Ground-state bootstrap of a double well coupled to a harmonic mode

On the whole of ℝ², with ħ = 1, H = 0.25p_x² + 0.5p_y² + V and
  V = 0.25(x² − 1)² + 2(y − x)².
Bound the ground energy E₀ on both sides.

Bounds, including derived ones, are rounded outwards (lower ones down, upper ones up). Widths, growth factors and percentages come from the printed numbers, and keep two significant digits.

Expanded, V = 0.25x⁴ + 1.5x² − 4xy + 2y² + 0.25. The ground state is invariant under (x, y) → (−x, −y). The partial derivatives of V are
  V_x = x³ + 3x − 4y
  V_y = −4x + 4y
Stationarity, ⟨[H, O]⟩ = 0, gives
  O = xp_x: ⟨p_x²⟩ = 2⟨x⁴⟩ + 6⟨x²⟩ − 8⟨xy⟩
  O = yp_y: ⟨p_y²⟩ = −4⟨xy⟩ + 4⟨y²⟩
  O = 2xp_y − yp_x: −⟨x³y⟩ − 8⟨x²⟩ + 5⟨xy⟩ + 4⟨y²⟩ = 0
So E₀ = ⟨ε⟩, with ε = 0.75x⁴ + 3x² − 8xy + 4y² + 0.25.

Every state has ⟨O†O⟩ ≥ 0, and the ground state also has ⟨O†[H, O]⟩ ≥ 0, as O cannot lower its energy. For O = ∂_x + W, with a polynomial W, these are ⟨P⟩ ≥ 0 and ⟨N⟩ ≥ 0, where
  P = 2xV_x + W² − W_x, N = ½V_xx − 2WV_x + 0.25W_x² + 0.5W_y², and likewise in the other variables, with their own ⟨p²⟩ from above as the first term of P.

From below:
  O = ∂_x + 1.8x − 1.5y: P₁ = 2x⁴ + 9.24x² − 13.4xy + 2.25y² − 1.8
  O = ∂_y − 1.5x + 1.6y: P₂ = 2.25x² − 8.8xy + 6.56y² − 1.6
  ε − 0.25P₁ − 0.5P₂ = 0.25x⁴ − 0.435x² − 0.25xy + 0.1575y² + 1.5
This equals 1.205 + Σ vᵀGv, where the positive pivots of G's Gaussian elimination show that it is a sum of squares:
  v = (x², 1), G = [0.25, −0.2675; −0.2675, 0.295], pivots ≈ 0.25, 0.0088
  v = (y, x), G = [0.1575, −0.125; −0.125, 0.1], pivots ≈ 0.16, 7.9×10⁻⁴
Hence E₀ ≥ 1.205.

From below:
  O = ∂_x + 1.34x − 1.5y + 0.446x³: P₃ = 0.198916x⁶ + 3.19528x⁴ − 1.338x³y + 6.4576x² − 12.02xy + 2.25y² − 1.34
  O = ∂_x + 0.726x − 1.26y + 0.681x³: N₄ = −1.362x⁶ − 4.49453775x⁴ + 7.968x³y − 2.114391x² + 13.368xy − 10.08y² + 2.425569
  O = ∂_y − 1.66x + 1.74y + 0.061x³: P₅ = 0.003721x⁶ − 0.20252x⁴ + 0.21228x³y + 2.7556x² − 9.7768xy + 7.0276y² − 1.74
  O = ∂_y − 1.87x + 1.74y + 0.232x³: N₆ = 1.977104x⁴ − 1.856x³y − 15.61076x² + 28.88xy − 13.92y² + 4.388025
  ε − 0.309P₃ − 0.0473N₄ − 0.604P₅ − 0.0405N₆ = 0.000710072x⁶ + 0.017499483575x⁴ − 0.01649352x³y + 0.0724656743x² − 0.1825792xy + 0.1006236y² + 1.4225755738
This equals 1.411 + Σ vᵀGv:
  v = (x², 1), G = [0.002679483575, −0.00526716285; −0.00526716285, 0.0115755738], pivots ≈ 0.0027, 0.0012
  v = (x³, y, x), G = [0.000710072, −0.00824676, 0.00741; −0.00824676, 0.1006236, −0.0912896; 0.00741, −0.0912896, 0.083], pivots ≈ 7.1×10⁻⁴, 0.0048, 2.8×10⁻⁵
Hence E₀ ≥ 1.411.

Give weight 1 to x and weight 2 to y and each momentum. Both conditions, for all O up to a total weight, and stationarity, for products of two such O, form a semidefinite program in the moments. Its least and greatest ⟨H⟩ bound E₀, and its duals are checked exactly. The width between the bounds is relative to the zero-point energy, E₀ − min V ≈ 1.47.

constraints | free moments | lower | upper | width | seconds
⟨V⟩ with position moments only | 4 | 0 | none | — | 0.01
weight 2, without ⟨O†[H, O]⟩ ≥ 0 | 4 | 1.26 | none | — | 0.01
weight 2 (6 operators) | 4 | 1.26 | 1.546 | 0.19 | 0.03
weight 3 (10 operators) | 8 | 1.461 | 1.534 | 0.050 | 0.03
weight 4 (20 operators) | 13 | 1.474477 | 1.4768 | 0.0016 | 0.05
weight 5 (30 operators) | 22 | 1.4745735 | 1.4745840 | 7.1×10⁻⁶ | 0.1
weight 6 (50 operators) | 29 | 1.47457555 | 1.47457556 | 6.8×10⁻⁹ | 0.6

Trial states give E₀ ≤ 1.83 (Hartree product) and E₀ ≤ 1.47457556 (44 oscillator states a variable). The bootstrap's upper bound passes the first at weight 2.

With constraints left out at weight 4, each bound's distance from the opposite end of the best interval, [1.47457555, 1.47457556], grows by the factor in brackets:

restriction | lower | upper
no product of two momenta | 1.4735 (×11) | 1.493 (×8.3)
no O above weight 2 mixes variables | 1.4722 (×24) | 1.499 (×11)
⟨O†O⟩ only without momenta | 0.87 (×6100) | 1.534 (×27)
⟨O†O⟩ only to weight 3 | 1.4735 (×11) | 1.505 (×14)
no O of weight 4 acts on y | 1.4717 (×29) | 1.498 (×11)

The same constraints bound other means. The further columns are uncertified.

mean of | certified at weight 4 | a loose optimum at weight 2, without ⟨O†[H, O]⟩ ≥ 0 | Hartree product state
x² | [0.5747, 0.5812] | 1.08 | 0.69
y² | [0.7014, 0.7081] | 1.19 | 0.78
xy | [0.4857, 0.4923] | 0.98 | 0.53
x⁴ | [0.7750, 0.7846] | 1.16 | 0.85
p_x² | [1.1122, 1.1184] | 0.93 | 1.58

O = x + 0.43y − 0.1x³ has zero mean, ⟨O[H, O]⟩ ≤ 0.2737 and ⟨O²⟩ ≥ 0.9273, so E₁ − E₀ ≤ 0.296 (diagonalization gives 0.286). The variance of y is at least 0.701, so the dipole sum rule makes its polarizability at least 4 × 0.701² ≥ 1.965. A Gaussian with variances 0.16 and 0.25, centred at (−0.73, −0.73), gives E₀ ≤ 1.833, above the best upper bound by 24% of the zero-point energy.